Two fermions and an impurity in a one-dimensional trap

Two identical fermions A of mass 2 and an atom B of mass 3 move on a continuous line, each in a harmonic trap with ħ = ω = 1. Pairs repel by gδ(x − x′), with g(AB) = 1. E is the third level of odd parity of the internal motion, without the centre of mass's ½.

Bounds are rounded outwards (lower ones down, upper ones up). Gaps come from the printed numbers.

In mass-scaled coordinates this is a plane oscillator, where a pair of reduced mass μ makes a δ line of strength γ = g√μ: 1√(6/5) = 1.0954 for AB. Each ordering fills a wedge of angle φ, with cos²φ = 1 × (6/5)/2² = 3/10 (56.789°) for AAB and cos²φ = (6/5) × (6/5)/3² = 4/25 (66.422°) for ABA. Free levels are 2, 4, 4, 6, 6, 6, 8, 8, …, and hard cores on all three pairs give 3 + 180°/66.422° in ABA, so 4 ≤ E ≤ 5.710.

In the free states with (2, 1) and (0, 3) quanta along and across AA, √π V = 2 × 1.0954 × [[77/400, 0.2728], [0.2728, 7/16]] ≈ [[0.422, 0.598], [0.598, 0.958]], with eigenvalues 0.035 and 1.345, so first order estimates 4 + 1.345/√π = 4.759.

Weinstein weakens each line by letting it act on only n Hermite modes. With G their free resolvent, each negative eigenvalue of 1/γ + G(ε) is a level lifted above ε. Take ε = 4.12 and the mode x exp(−x²/2), which leaves 2.62 for the motion across. On one line G = Γ(−1.06)/2Γ(−0.56) = −2.2708. Between lines whose directions differ by θ, √π G = Σⱼ C(2j, j) 4⁻ʲ cos²ʲ⁻¹θ (cos²θ − 2j sin²θ)/(2j + 2 − ε):
AB and the other AB, θ = 180° − 66.422°: −√(4/25) × [−1/2.12 + (19/25)/0.12 − (24/125)/1.88 − (122/3125)/3.88 − 0.00735/5.88 + …], so the whole series gives G = −1.2972.
On the normalized difference of the AB modes, 1/γ + G = 0.9129 − 2.2708 + 1.2972 ≈ −0.061. Of three free levels under 4.12, two can stay, so E ≥ 4.12. At 4.17, 0.222 lifts zero of three, too few.

Rayleigh–Ritz with polynomials in each wedge's polar coordinates gives upper bounds. Gaps are relative to the shift from 4, about 0.564.
n | trial functions | lower | upper | gap | time
1 | hard cores | 4.12 | 5.71 | 282% | 40 ms
2 | 12 | 4.56 | 5.07 | 90% | 50 ms
4 | 40 | 4.56410 | 4.56439 | 0.051% | 50 ms
8 | 84 | 4.564316 | 4.564348 | 0.0057% | 70 ms
16 | 180 | 4.5643427 | 4.5643475 | 0.00085% | 0.11 s
32 | 288 | 4.56434664 | 4.56434741 | 0.00014% | 0.21 s
So 4.56434664 ≤ E ≤ 4.56434741.

The same methods enclose the other low levels of this symmetry.
level | free | bounds (lower at n = 8) | all cores hard
lowest | 2 | [2.637284, 2.637296] | 1 + 180°/66.422° ≈ 3.710 in ABA
second | 4 | [4.018599, 4.018601] | 1 + 180°/56.789° ≈ 4.170 in AAB
fourth | 6 | [6.015863, 6.015864] | 3 + 180°/56.789° ≈ 6.170 in AAB
fifth | 6 | [6.458267, 6.458283] | 1 + 360°/56.789° ≈ 7.339 in AAB
sixth | 6 | [6.533264, 6.533311] | 5 + 180°/66.422° ≈ 7.710 in ABA

Scaling all couplings:
g(AB) | lower at n = 16 | upper
0.1 | 4.0734638 | 4.0734639
0.5 | 4.3245988 | 4.3245998
2 | 4.886502 | 4.886520
10 | 5.506337 | 5.506385